The spinless Salpeter equation for a particle of mass 1 in a harmonic trap with a Gaussian dimple

In the continuum in three dimensions (ħ = c = 1), H = √(p² + 1) + V(r), with V = r²/2 − e^(−8r²). Bound the lowest level E for ℓ = 0, 1 and 2. Gaps are relative to the kinetic energy, without the rest mass.

Bounds are rounded outwards (lower ones down, upper ones up). Gaps and other percentages come from the printed numbers.

Two local substitutes for the root give lower bounds. One is Herbst's inequality, which in the sector ℓ is |p| ≥ C/r with C = 2Γ(ℓ/2 + 1)²/Γ(ℓ/2 + ½)². It's applied after √(p² + 1) ≥ s|p| + √(1 − s²) for any s in [0, 1]. The other uses that the square root is operator monotone: for any φ(r), 1 + p² ≥ M = 1 + φ′ + (2ℓ + 2)φ/r − φ², so H ≥ V + √M if M ≥ 0. From above, the root lies below each tangent (1 + p² + μ²)/(2μ), which gives a Schrödinger operator, and Ritz's method can take it exactly in momentum space. All bounds are proved in interval arithmetic. Brackets show the gap to the best bound on the other side.

For ℓ = 0, where the kinetic energy is about 0.765 (uncertified):
- With C = 2/π and s = 0.69, V + 0.69C/r ≥ 0.8524, with its minimum at r ≈ 0.68, and the mass adds about 0.7238, so E ≥ 1.576 (77%).
- φ = 3r e^(−r) gives M = 1 + 9e^(−r) − 3r e^(−r) − 9r²e^(−2r) and E ≥ 1.904 (34%), tightest at r ≈ 1.1.
- φ = 1.2r e^(−r) + r/(0.5 + r) gives M = 1 + 3/(0.5 + r) − r/(0.5 + r)² − r²/(0.5 + r)² + 3.6e^(−r) − 1.2r e^(−r) − 2.4r²e^(−r)/(0.5 + r) − 1.44r²e^(−2r) and E ≥ 1.986 (24%), tightest at r ≈ 1.0.
- The best φ solves a Klein–Gordon problem: a validated node count shows 1 + p² ≥ max(2.121 − V, 0)², so E ≥ 2.121 (5.9%).
- The nonrelativistic tangent μ = 1 adds 1 to the level of p²/2 + V, at most 1.4608, so E ≤ 2.461 (44%).
- The tangent μ = 1.77 adds about 1.1675 to the level of p²/3.54 + V, at most 1.0686, so E ≤ 2.237 (15%).
- The radial function e^(−1.7r) has ⟨V⟩ ≈ 0.4039 and ⟨p²⟩ = 2.89, so Jensen's inequality would put its kinetic term below 1.9724. Its momentum density, ∝ p²/(p² + 2.89)⁴, gives about 1.8135, so E ≤ 2.218 (13%).
- Polynomials of 4, 6 and 8 terms times e^(−3r) give E ≤ 2.16772, 2.16641 and 2.16639 (1.1 s).
So 2.121 ≤ E ≤ 2.16639, a gap of 5.9%. The last Ritz step gained under 0.1% of that.

For ℓ = 1, where the kinetic energy is about 1.15 (uncertified):
- With C = π/2 and s = 0.83, V + 0.83C/r ≥ 1.79, with its minimum at r ≈ 1.1, and the mass adds about 0.558, so E ≥ 2.34 (52%).
- φ = 2.56r e^(−0.5r) gives M = 1 + 12.8e^(−0.5r) − 1.28r e^(−0.5r) − 6.5536r²e^(−r) and E ≥ 2.68 (22%), tightest at r ≈ 0.069.
- φ = 2.5r e^(−0.5r) + 0.4e^(−10r) gives M = 1 + 12.5e^(−0.5r) − 1.25r e^(−0.5r) − 6.25r²e^(−r) + 1.6e^(−10r)/r − 4e^(−10r) − 2r e^(−10.5r) − 0.16e^(−20r) and E ≥ 2.79 (13%), tightest at r ≈ 1.3.
- The best φ gives E ≥ 2.900 (3.1%).
- The nonrelativistic tangent μ = 1 adds 1 to the level of p²/2 + V, at most 2.4959, so E ≤ 3.496 (52%).
- The tangent μ = 2.2 adds about 1.3273 to the level of p²/4.4 + V, at most 1.6754, so E ≤ 3.003 (9.0%).
- The radial function r e^(−2.1r) has ⟨V⟩ ≈ 0.8231 and ⟨p²⟩ = 4.41, so Jensen's inequality would put its kinetic term below 2.3260. Its momentum density, ∝ p⁴/(p² + 4.41)⁶, gives about 2.1837, so E ≤ 3.007 (9.3%).
- Polynomials of 4, 6 and 8 terms times r e^(−4r) give E ≤ 2.93641, 2.93525 and 2.93518 (1.4 s).
So 2.900 ≤ E ≤ 2.93518, a gap of 3.1%. The last Ritz step gained 0.20% of that.

For ℓ = 2, where the kinetic energy is about 1.54 (uncertified):
- With C = 8/π and s = 0.89, V + 0.89C/r ≥ 2.588, with its minimum at r ≈ 1.3, and the mass adds about 0.456, so E ≥ 3.04 (36%).
- φ = 3r e^(−0.5r) gives M = 1 + 21e^(−0.5r) − 1.5r e^(−0.5r) − 9r²e^(−r) and E ≥ 3.43 (11%), tightest at r ≈ 1.5.
- φ = 3.6r e^(−0.5r) − 0.8r/(1 + r²) gives M = 1 + 25.2e^(−0.5r) − 1.8r e^(−0.5r) − 5.6/(1 + r²) − 12.96r²e^(−r) + 5.76r²e^(−0.5r)/(1 + r²) + 0.96r²/(1 + r²)² and E ≥ 3.46 (8.7%), tightest at r ≈ 0.097 and 1.5.
- The best φ gives E ≥ 3.567 (1.7%).
- The nonrelativistic tangent μ = 1 adds 1 to the level of p²/2 + V, at most 3.4996, so E ≤ 4.500 (61%).
- The tangent μ = 2.6 adds about 1.4923 to the level of p²/5.2 + V, at most 2.1687, so E ≤ 3.661 (6.1%).
- The radial function r² e^(−2.6r) has ⟨V⟩ ≈ 1.02691 and ⟨p²⟩ = 6.76, so Jensen's inequality would put its kinetic term below 2.7857. Its momentum density, ∝ p⁶/(p² + 6.76)⁸, gives about 2.64310, so E ≤ 3.671 (6.8%).
- Polynomials of 4, 6 and 8 terms times r² e^(−5r) give E ≤ 3.59553, 3.59382 and 3.59380 (1.3 s).
So 3.567 ≤ E ≤ 3.59380, a gap of 1.7%. The last Ritz step gained under 0.1% of that.

The step from ℓ = 0 to ℓ = 1 is therefore between 0.733 and 0.815.